The size of the ground state of the Lennard-Jones (8,4) potential, from energies alone

In the continuum in three dimensions, H = −∇² + V(r) (ħ = 1, mass ½), with V(r) = 150(1/r⁸ − 2/r⁴). Without its wavefunction, bound the ground state's kinetic energy ⟨T⟩, ⟨r²⟩, ⟨1/r⟩, the probability P of r < 1.2, and the polarizability α, defined by the second-order shift −½αF² under a potential Fz. Each gap is relative to the middle of its interval.

Bounds are rounded outwards (lower ones down, upper ones up), and the least transition energy Δ is rounded down. Gaps and other percentages come from the printed numbers.

Validated node counts give −105.86329 < E < −105.86328 for the ground state, and put the lowest p level above −104.11234. So every dipole transition costs at least Δ = 1.75094. The Thomas–Reiche–Kuhn sum Σ(Eₙ − E)|⟨n|z|0⟩|² = 1 then gives ⟨r²⟩ ≤ 3/Δ ≤ 1.7134 and ⟨T⟩ ≥ 3Δ/4 ≥ 1.3132 (Bertlmann–Martin).

For any f, the ground-state energy E(δ) of H + δf is concave in δ, with slope ⟨f⟩ at 0. So ⟨f⟩ lies between (E(δ) − E)/δ and (E − E(−δ))/δ, which need only lower bounds on E(±δ) and the upper bound on E. A numerical wavefunction was used to choose the size of δ, but any δ gives valid bounds.

For f = T, which changes the mass:
δ | E(δ) above | lower | E(−δ) above | upper | gap
0.1 | −103.950 | 19.1 | −107.899 | 20.4 | 6.6%
0.02 | −105.47139 | 19.59 | −106.26005 | 19.84 | 1.3%
0.004 | −105.78453 | 19.687 | −105.94225 | 19.743 | 0.28%

For f = r², H − δf is unbounded below, which gives no upper bound:
δ | E(δ) above | lower
2 | −103.47404 | 1.1946
0.4 | −105.38470 | 1.19645
0.08 | −105.76754 | 1.19675

For f = 1/r:
δ | E(δ) above | lower | E(−δ) above | upper | gap
2 | −104.00242 | 0.93043 | −107.72536 | 0.93104 | 0.066%
0.4 | −105.49102 | 0.93065 | −106.23561 | 0.93083 | 0.019%
0.08 | −105.78884 | 0.93050 | −105.93775 | 0.93088 | 0.041%

For P, f is 1 inside r = 1.2 and 0 outside:
δ | E(δ) above | lower | E(−δ) above | upper | gap
2 | −104.20774 | 0.8277 | −107.53139 | 0.8341 | 0.77%
0.4 | −105.53116 | 0.8303 | −106.19593 | 0.8317 | 0.17%
0.08 | −105.79683 | 0.83062 | −105.92978 | 0.83125 | 0.076%

From ⟨T⟩ ≤ 19.743, Heisenberg's inequality gives ⟨r²⟩ ≥ 2.25/⟨T⟩ ≥ 0.11396, and its Coulomb version gives ⟨1/r⟩ ≤ √⟨T⟩ ≤ 4.4434. The first is exact for a Gaussian and the second for an exponential. At the uncertified true values, ⟨T⟩ ≈ 19.715, ⟨r²⟩ ≈ 1.1970 and ⟨1/r⟩ ≈ 0.93074, these two inequalities miss by 90% and 377%, while the sum rule misses ⟨r²⟩ by 43% and ⟨T⟩ by 93%.

Altogether 1.19675 ≤ ⟨r²⟩ ≤ 1.7134. Since α = 2Σ|⟨n|z|0⟩|²/(Eₙ − E), Cauchy–Schwarz with the sum rule gives α ≥ ⟨r²⟩²/4.5 ≥ 0.31 (Kirkwood), and replacing each denominator by Δ gives α ≤ 2⟨r²⟩/(3Δ) ≤ 0.66.

The same steps for other parameters, each with its own small δ:
- V = 30(1/r⁸ − 2/r⁴) has Δ = 1.4286 and 1.071 ≤ ⟨T⟩ ≤ 6.46, so 0.3482 ≤ ⟨r²⟩ ≤ 2.1, which miss the uncertified 1.5862 by 78% and 32%. Concavity gives ⟨r²⟩ ≥ 1.585, so 0.558 ≤ α ≤ 0.980.
- V = 1000(1/r⁸ − 2/r⁴) has Δ = 1.9045 and 1.428 ≤ ⟨T⟩ ≤ 58.4, so 0.03852 ≤ ⟨r²⟩ ≤ 1.576, which miss the uncertified 1.0678 by 96% and 48%. Concavity gives ⟨r²⟩ ≥ 1.067, so 0.252 ≤ α ≤ 0.552.